Pairing of 18 active spin-½ atoms in shells of a circular trap: quasi-spin bounds

Above three frozen levels, the model keeps five levels at ε = 0, 1, 2, 3, 4 (in model units), with room for 4, 5, 6, 7, 8 time-reversed pairs. Of the 18 spin-½ atoms, two in level 4 stay unpaired (seniority 2), and their fixed energy 6 is left out. With p_j pairs in level j, and S₊ = Σ S_j₊ creating a pair in any state,
H = 2 p₂ + 4 p₃ + 6 p₄ + 8 p₅ − G S₊S₋, G = 0.8.
Bound the lowest energy E in this sector.

Bounds are rounded outwards (lower ones down, upper ones up), and the terms that go into them to the safe side. Gaps come from the printed numbers, unless stated otherwise.

Blocking leaves Ω = 4, 5, 6, 5, 8 places for 8 pairs. The levels are quasi-spins 2, 5/2, 3, 5/2, 4, with S_j₊S_j₋ = p_j(Ω_j − p_j + 1). The Fermi sea p = (4, 4, 0, 0, 0) gives E ≤ 8 − 0.8·(4·1 + 4·2) = −1.6. The total quasi-spin is ≤ 14, so its Casimir gives S₊S₋ ≤ 8·21 = 168 and E ≥ 8 − 0.8·168 = −126.4. The state φ that attains 168 fills each level to 2/7, and has energy (2/7)·128 − 134.4 ≤ −97.8.

Cauchy–Schwarz. With weights w = 0.16, 0.2, 0.22, 0.16, 0.26 of sum 1, S₊S₋ ≤ Σ S_j₊S_j₋/w_j, so H ≥ Σ f_j(p_j) with convex f_j:
f₁ = −(0.8/0.16) p(5 − p), increments −20.0, −10.0, 0, 10.0
f₂ = 2 p − (0.8/0.2) p(6 − p), increments −18.0, −10.0, −2.0, 6.0, 14.0
f₃ = 4 p − (0.8/0.22) p(7 − p), increments −17.8, −10.5, −3.3, 4.0, 11.3, 18.5
f₄ = 6 p − (0.8/0.16) p(6 − p), increments −19.0, −9.0, 1.0, 11.0, 21.0
f₅ = 8 p − (0.8/0.26) p(9 − p), increments −16.6, −10.5, −4.3, 1.8, 8.0, 14.2, 20.3, 26.5
The 8 smallest increments end at −10.0 (next: −10.0) and give p = (2, 1, 2, 1, 2), so E ≥ −30 − 18 − 28.37 − 19 − 27.08 ≥ −122.5.

Schur complement. The state φ draws 8 of 28 places without replacement, so its energy variance is (8·20/27)·[808/28 − (128/28)²] ≤ 47.17. Orthogonal to φ the quasi-spin is ≤ 13, so S₊S₋ ≤ 7·20 and H ≥ 8 − 0.8·140 = −104. With φ's energy rounded down, the lower root of (−97.83 − E)(−104 − E) = 47.17 gives E ≥ −108.5.

Two-level pieces. Write H as a sum of four pieces, each with one step of the spectrum and a share of G, so that E is at least the sum of their minima. With q pairs above level k, a piece is tridiagonal in q, for two quasi-spins that Perron–Frobenius makes maximal.
k | piece | quasi-spins | q | lowest ≥
1 | 2 q − 0.176 S₊S₋ | 2, 12 | 4 to 8 | −16.52
2 | 2 q − 0.216 S₊S₋ | 9/2, 19/2 | 0 to 8 | −26.33
3 | 2 q − 0.224 S₊S₋ | 15/2, 13/2 | 0 to 8 | −31.13
4 | 2 q − 0.184 S₊S₋ | 10, 4 | 0 to 8 | −27.21
Piece 1 has diagonal (−7.488, −8.656, −9.12, −8.88, −7.936) and off-diagonal −0.176·(20, √684, √756, √544). Shifted by 16.52, its pivots are 9.03, 6.49, 4.14, 1.98, 0.068 > 0.
Summing all four, E ≥ −101.19.

Barta. No off-diagonal element of H is positive, so E is at least the least local energy Hψ/ψ of any ψ > 0. With the amplitude Π x_j^p_j on each placement of the 8 pairs, Hψ/ψ = Σ 2ε_j p_j − G[8 + (Σ p_j/x_j)(Σ (Ω_j − p_j) x_j)]. For x = 1, 0.901, 0.82, 0.752, 0.695, the five lowest of the 425 fillings p and the highest are
(0, 0, 3, 5, 0): 42 − 0.8·(8 + 10.3075·16.525) ≥ −100.67
(0, 0, 6, 2, 0): 36 − 0.8·(8 + 9.9767·16.321) ≥ −100.67
(0, 0, 0, 5, 3): 54 − 0.8·(8 + 10.9655·16.9) ≥ −100.66
(0, 0, 4, 4, 0): 40 − 0.8·(8 + 10.1972·16.457) ≥ −100.66
(0, 0, 5, 3, 0): 38 − 0.8·(8 + 10.087·16.389) ≥ −100.66
(4, 0, 0, 0, 4): 32 − 0.8·(8 + 9.7554·15.965) ≥ −99.00
So E ≥ −100.67.

The projected BCS state (S₁₊ + 0.91 S₂₊ + 0.83 S₃₊ + 0.76 S₄₊ + 0.7 S₅₊)⁸|blocked⟩/8! has a squared norm of about 135075, the t⁸ coefficient of (1 + t)⁴ (1 + 0.8281 t)⁵ (1 + 0.6889 t)⁶ (1 + 0.5776 t)⁵ (1 + 0.49 t)⁸. It has ⟨p⟩ ≈ 1.51, 1.66, 1.75, 1.28, 1.80 and, from unrounded values, Σ 2ε_j⟨p_j⟩ ≤ 32.3673 and ⟨S₊S₋⟩ ≥ 165.3985, so E ≤ 32.3673 − 0.8·165.3985 ≤ −99.951. Barta's least and greatest local energies Hψ/ψ for a converged ψ > 0 (425 components, 20 ms) give −99.953 ≤ E ≤ −99.952, with ⟨p⟩ ≈ 1.52, 1.67, 1.75, 1.28, 1.79. That upper bound is a gain of 98.352 on the sea, of which this projected state misses 0.0010%.

The column G = 0.8 gives the gap from each lower bound above to −99.952, as a share of that gain. The other two use their own gains, and retuned, unrounded bounds.
method | G = 0.2 | G = 0.8 | G = 3.2 | time
Casimir | 185% | 27% | 6.0% | <1 ms
Cauchy–Schwarz | 50% | 23% | 19% | 60 ms
Schur | 151% | 8.7% | 0.050% | <1 ms
two-level pieces | 34% | 1.3% | 0.064% | 60 ms
Barta | 20% | 0.73% | 0.036% | 50 ms